Bounds on ground-state correlations in the Hubbard model on the zigzag ladder at n = 4/5

Spin-½ electrons move on an infinite one-dimensional lattice. The bonds are of two types:
  α (first neighbours): j–(j+1), with t = 1
  β (second neighbours): j–(j+2), with t = −0.5
Each site has four bonds.

  H = −Σ_bonds t T_ij + Σ_sites U d_i,

with T_ij = Σ_σ (c†_iσ c_jσ + h.c.), n_i = n_i↑ + n_i↓ and d_i = n_i↑ n_i↓. Here U = 8. There are n = 4/5 electrons per site, and e is the ground-state energy per site. What can be proved about ⟨d_0⟩ and ⟨S_0·S_1⟩, with S_i the spin at i, and about other local means, in any ground state averaged over the translations and point symmetries of H?

Bounds and proved ranges are rounded outwards (lower ends down, upper ends up), and a tiny safety margin can shift even round values. Percentages and ratios come from the printed numbers.

Averaging also over spin rotations changes none of the means bounded here. The state's expectation values (moments) have the given density, and obey four more kinds of constraint. Minimizing and maximizing a mean over all symmetric moments that do so is a semidefinite program, whose dual certifies the range.

Positivity: ⟨O†O⟩ ≥ 0 for every O on one bond, and for all linear combinations of the following. Operators are taken from windows: those of radius 0 and 1, counted in bonds, around the sites 0 1 2 3 hold 4 and 8 sites. The largest supplies c_i; b_i. That of radius 0 supplies S_i; {n_i, n_i²}; c_i c_i; c†_i c_j; c_i c_j; ñ_i c_j; S_i c_j; c†_i c_j c_j; S_i S_j; c†_i c_j c_k; S_i c_l. Here a pair i, j is a bond; a triple i, j, k is any three connected sites; l is two bonds from i; ñ_i = n_i − 1; b_iσ = (2n_i,−σ − 1)c_iσ. Adjoints and all spin components are included. Positivity is also imposed for all O on the sites 0 1 2, 0 1 3 and 0 2 4. These involve 362 moments and give e ≥ −0.698.

Energy: a ground state lies below every trial state. Uncorrelated sites, filled at random so as to minimize just the on-site terms, have energy 0. A Hartree–Fock state (local spins up to 0.40, a net spin of 0.40 per site) gives e ≤ −0.525. Matrix-product states of bond dimension 16, 40 and 100 give e ≤ −0.583, −0.588 and −0.590. So the moments' energy is held below −0.590.

Stationarity: ⟨[H, O]⟩ = 0 for every number-conserving O. A search among O of low degree gave 14 independent equations with no new moments, raising the bound to −0.695. Examples follow. We write P_ij = c†_i↑ c†_i↓ c_j↓ c_j↑ + h.c., X_ij = Σ_σ (c†_iσ c_jσ + h.c.) n_i,−σ, Y_ij = Σ_σ (c†_iσ c_jσ + h.c.)(n_i,−σ − n_j,−σ)², S_ij = ½ c†_i σ c_j + h.c. (σ being the Pauli matrices) and R_kij = c†_k↑ c†_k↓ (c_i↓ c_j↑ + c_j↓ c_i↑) + h.c.
O = Σ_σ n_i,−σ c†_iσ c_jσ − h.c., with i = 3, j = 2, gives after merging equivalent terms
  4⟨d_2⟩ − ⟨n_2 n_3⟩ + 4⟨S_2·S_3⟩ + 2⟨P_23⟩ − 0.5⟨X_23⟩ + 4⟨Y_23⟩ + ⟨X_13⟩ − 0.5⟨X_03⟩ + 0.25⟨n_1 T_23⟩ − 0.5⟨n_2 T_13⟩ − ⟨S_1·S_23⟩ + 2⟨S_2·S_13⟩ − 0.5⟨R_123⟩ + ⟨R_213⟩ + 0.25⟨n_3 T_25⟩ − ⟨S_3·S_25⟩ − 0.5⟨R_325⟩ = 0.
Without stationarity, the moments found at the lowest and highest ⟨d_0⟩ make it −0.51 and 0.77.
O = Σ_σ n_i,−σ c†_iσ c_jσ − h.c., with i = 4, j = 2, gives after merging equivalent terms
  −2⟨d_2⟩ + ⟨X_23⟩ + 0.5⟨n_2 n_4⟩ − 2⟨S_2·S_4⟩ − ⟨P_24⟩ + 4⟨Y_24⟩ + ⟨X_14⟩ − 0.5⟨X_04⟩ − 0.5⟨n_2 T_34⟩ + 2⟨S_2·S_34⟩ + ⟨R_234⟩ − 0.5⟨n_4 T_25⟩ + 2⟨S_4·S_25⟩ + ⟨R_425⟩ + 0.25⟨n_4 T_26⟩ − ⟨S_4·S_26⟩ − 0.5⟨R_426⟩ = 0.
Without stationarity, the moments found at the lowest and highest ⟨d_0⟩ make it 0.70 and −0.51.

Stability: the state is a ground state of H − μN for some chemical potential μ, so ⟨O†[H − μN, O]⟩ ≥ 0. This is imposed for linear combinations of one-site operators from the window of radius 0. Since μ is unknown, they have to conserve N. For Hermitian O it is the sum rule ⟨[O, [H, O]]⟩ ≥ 0:
  O = d_0 gives 2⟨X_01⟩ − ⟨X_02⟩ ≥ 0;
  O = n_0 gives 2⟨T_01⟩ − ⟨T_02⟩ ≥ 0.

The table has the proved ranges as constraints are added, and then as some are weakened again.
constraints | ⟨d_0⟩ | ⟨S_0·S_1⟩ | seconds
single bonds and energy | 0.0000 to 0.2241 | −0.596 to 0.165 | 0.1
positivity and energy | 0.0000 to 0.0452 | −0.250 to 0.134 | 2
+ stationarity | 0.0020 to 0.0348 | −0.247 to 0.133 | 2
+ stability | 0.0020 to 0.0348 | −0.247 to 0.133 | 2
all four, with the mean-field ceiling −0.525 | 0.0000 to 0.0460 | −0.290 to 0.155 | 2
no energy ceiling | 0.0000 to 0.4001 | −0.364 to 0.201 | 2
no energy ceiling and no stability | 0.0000 to 0.4001 | −0.364 to 0.201 | 2
For ⟨d_0⟩, stationarity narrows the range by 27%. With no ceiling it is 12 times as wide. For ⟨S_0·S_1⟩, stationarity narrows the range by 1.0%. With no ceiling it is 1.5 times as wide.

With all constraints, the proved ranges are these, beside uncertified values.
mean | bonds apart | proved range | best trial state | mean field
⟨d_0⟩ | 0 | 0.0020 to 0.0348 | 0.0144 | 0.0000
⟨T_01⟩ | 1 | 0.358 to 0.770 | 0.537 | 0.374
⟨T_02⟩ | 1 | −0.683 to 0.032 | −0.337 | −0.303
⟨T_03⟩ | 2 | −0.649 to 0.349 | −0.237 | 0.202
⟨S_0·S_1⟩ | 1 | −0.247 to 0.133 | −0.046 | 0.151
⟨S_0·S_2⟩ | 1 | −0.349 to 0.152 | −0.095 | 0.154
⟨S_0·S_3⟩ | 2 | −0.477 to 0.167 | −0.138 | 0.157
⟨n_0 n_2⟩ | 1 | 0.559 to 0.690 | 0.616 | 0.617
⟨n_0 n_1⟩ | 1 | 0.559 to 0.653 | 0.595 | 0.605
⟨n_0 n_3⟩ | 2 | 0.543 to 0.747 | 0.630 | 0.630
⟨P_01⟩ | 1 | −0.014 to 0.035 | 0.009 | 0.000
⟨P_02⟩ | 1 | −0.026 to 0.039 | 0.004 | 0.000
⟨P_03⟩ | 2 | −0.042 to 0.057 | 0.002 | 0.000

The sign of the spin correlation is left open for ⟨S_0·S_1⟩, ⟨S_0·S_2⟩ and ⟨S_0·S_3⟩. The ranges exclude the mean-field value of ⟨d_0⟩, ⟨S_0·S_1⟩ and ⟨S_0·S_2⟩. The energy itself is known to 18% of the 0.590 gained over the uncorrelated sites: −0.695 ≤ e ≤ −0.590.